Exactly solvable pieces for the spin-1/2 Heisenberg model on an eight-coordinated cubic net, J = (−1, 1)

Spins 1/2 sit on an infinite eight-coordinated cubic net. Its 3D cell has six sites (A1 to A6), and A4(−1,0,0) is A4 shifted by (−1,0,0) cells. Each cell's 24 bonds form two symmetry classes:
class 1, J₁ = −1: A1–A2, A1–A4(−1,0,0), A1–A5, A1–A6, A2–A3(0,−1,0), A2–A4(1,0,0), A2–A5, A3–A4(1,1,0), A3–A5(0,−1,0), A3–A6(0,−1,−2), A4–A6(1,0,0), A5–A6(0,0,−2) (making separate nets)
class 2, J₂ = 1: A1–A2(−1,0,0), A1–A4, A1–A5(0,0,1), A1–A6(0,0,−1), A2–A3, A2–A4, A2–A5(0,−1,0), A3–A4(0,0,−1), A3–A5, A3–A6(1,0,−1), A4–A6(0,−1,−1), A5–A6(0,0,−1) (making a connected net)
H = Σ J Sᵢ·Sⱼ counts each bond once, with ħ = 1. Bound the ground-state energy per site, e.

Decimal bounds are rounded outwards (lower ones down, upper ones up). Gaps and percentages come from the printed numbers.

Let cₖ be the mean of ⟨S·S⟩ over class k. The classes have 2 and 2 bonds per site, so e = −2c₁ + 2c₂. An operator inequality on a small piece, averaged over its symmetry copies, constrains c₁ and c₂ in any state. Minimizing e under such constraints gives a lower bound. A piece's sites are numbered as listed, and a sum of spins shares its letter with its quantum number.

Single bonds allow −3/4 ≤ c₁, c₂ ≤ 1/4, so e ≥ −2, with the optimum c = (1/4, −3/4).

Stars.
(a) On the four-arm star {A1, A4, A2(−1,0,0), A5(0,0,1), A6(0,0,−1)}, K = S₂+S₃+S₄+S₅ and T = S₁+K give S₁·K = (1/2)T(T+1) − (1/2)K(K+1) − 3/8, with minimum −3/2 at (K, T) = (2, 3/2) (next −1 at (1, 1/2), then 0 at (0, 1/2)). Its four bonds of class 2 give 4c₂ ≥ −3/2, which the last optimum's −3 violates.
By c₁ ≤ 1/4 and (a), e = 2(−c₁) + (1/2)(4c₂) ≥ −1/2 − 3/4 = −5/4, now at c = (1/4, −3/8).

Simplices.
(b) On the triangle {A1, A2, A4}, T = S₁+S₂+S₃ gives S₁·S₂ + S₁·S₃ + S₂·S₃ = (1/2)T(T+1) − 9/8, with minimum −3/4 at T = 1/2 (next 3/4 at 3/2). Its bonds 1–2 (class 1) and 1–3, 2–3 (class 2) give c₁ + 2c₂ ≥ −3/4, which the last optimum's −1/2 satisfies.
They gain nothing, as c = (1/4, −3/8) still satisfies both inequalities kept for these pieces. The other is 3c₁ ≥ −3/4, from equal weights on the triangle {A1, A2, A5}.

Complete multipartite pieces.
(c) On the square {A1, A3(−1,0,0), A2(−1,0,0), A6(0,0,−1)} (opposite corners first), K = S₁+S₂, L = S₃+S₄ and T = K+L give K·L = (1/2)T(T+1) − (1/2)L(L+1) − (1/2)K(K+1), with minimum −2 at (K, L, T) = (1, 1, 0) (next −1 at (1, 1, 1)). Its four bonds of class 2 give 4c₂ ≥ −2, which the last optimum's −3/2 satisfies.
They gain nothing, as c = (1/4, −3/8) still satisfies both inequalities kept for these pieces. The other is 2c₁ + 2c₂ ≥ −2, from equal weights on the square {A1, A2, A4, A5} (opposite corners first).

Pieces with weighted inner bonds gain nothing, as c = (1/4, −3/8) still satisfies all 34 inequalities kept for these pieces, which aren't listed here.

Trial states give upper bounds.
Put A3 and A4 down and A1, A2, A5 and A6 up, reversing with each step along the first, second or third axis. Then 0 of 12 and 12 of 12 bonds are antiparallel, so c = (1/4, −1/4) and e ≤ −1.
On each antiparallel bond, with i up and j down, now apply exp(−2iθ SˣᵢSʸⱼ), and write s = sin θ, u = cos θ. These gates commute, and a partner of spin S shortens a site's mean spin by u^(2S). Summing 2S over a site's partners gives m = 4. With g = uᵐ⁻¹, a gated bond's ⟨S·S⟩ is multiplied by gᵢgⱼ + s(gᵢ + gⱼ), and any other's by u^(2S) for each partner that its ends don't share:
  c₁ = (1/4)u⁶
  c₂ = −(1/4)u⁶ − (1/2)su³
At s = 0.16, c ≈ (0.2313, −0.3082) and e ≤ −1.0790.

Each row keeps the pieces above it, except in the last column. Gaps run from the exact fractions above to the −1.0790 of the gated state, relative to its magnitude.
pieces added | inequalities kept for these pieces (the strongest for each left side) | e ≥ | gap | e ≥ from these and single bonds
single bonds | 4 | −2.0000 | 85% | −2.0000
stars | 7 | −1.2500 | 16% | −1.2500
simplices | 2 | −1.2500 | 16% | −1.5000
complete multipartite pieces | 2 | −1.2500 | 16% | −1.5000
pieces with weighted inner bonds | 34 | −1.2500 | 16% | −1.2500
The last column also rests on:
  2c₁ + 8c₂ ≥ −5/2, from weights 2 (1–2, 1–3, 1–4, 1–5) and 1 (2–3, 4–5) on the bow tie {A1, A4, A2(−1,0,0), A5(0,0,1), A6(0,0,−1)}
  for simplices, e = 3(−c₁) + (c₁ + 2c₂) ≥ −3/4 − 3/4 = −3/2
  for complete multipartite pieces, e = 2(−c₁) + (1/2)(4c₂) ≥ −1/2 − 1 = −3/2
  for pieces with weighted inner bonds, e = (5/2)(−c₁) + (1/4)(2c₁ + 8c₂) ≥ −5/8 − 5/8 = −5/4
Of the inequalities kept in all rows together, 39 aren't printed above, as no bound in the table needs them.

So −1.2500 ≤ e ≤ −1.0790. The gated state leaves slack 0.0187 in c₁ ≤ 1/4 and 0.2672 in (a). Multiplied by 2 and 1/2, that is 22% and 78% of the gap of 0.1710. With e ≤ −1.0790, single bonds and the lettered inequalities force c₁ ≥ 0.164; −0.375 ≤ c₂ ≤ −0.289. Separable pairs have c₂ ≥ −1/4, so there are entangled bonds in class 2.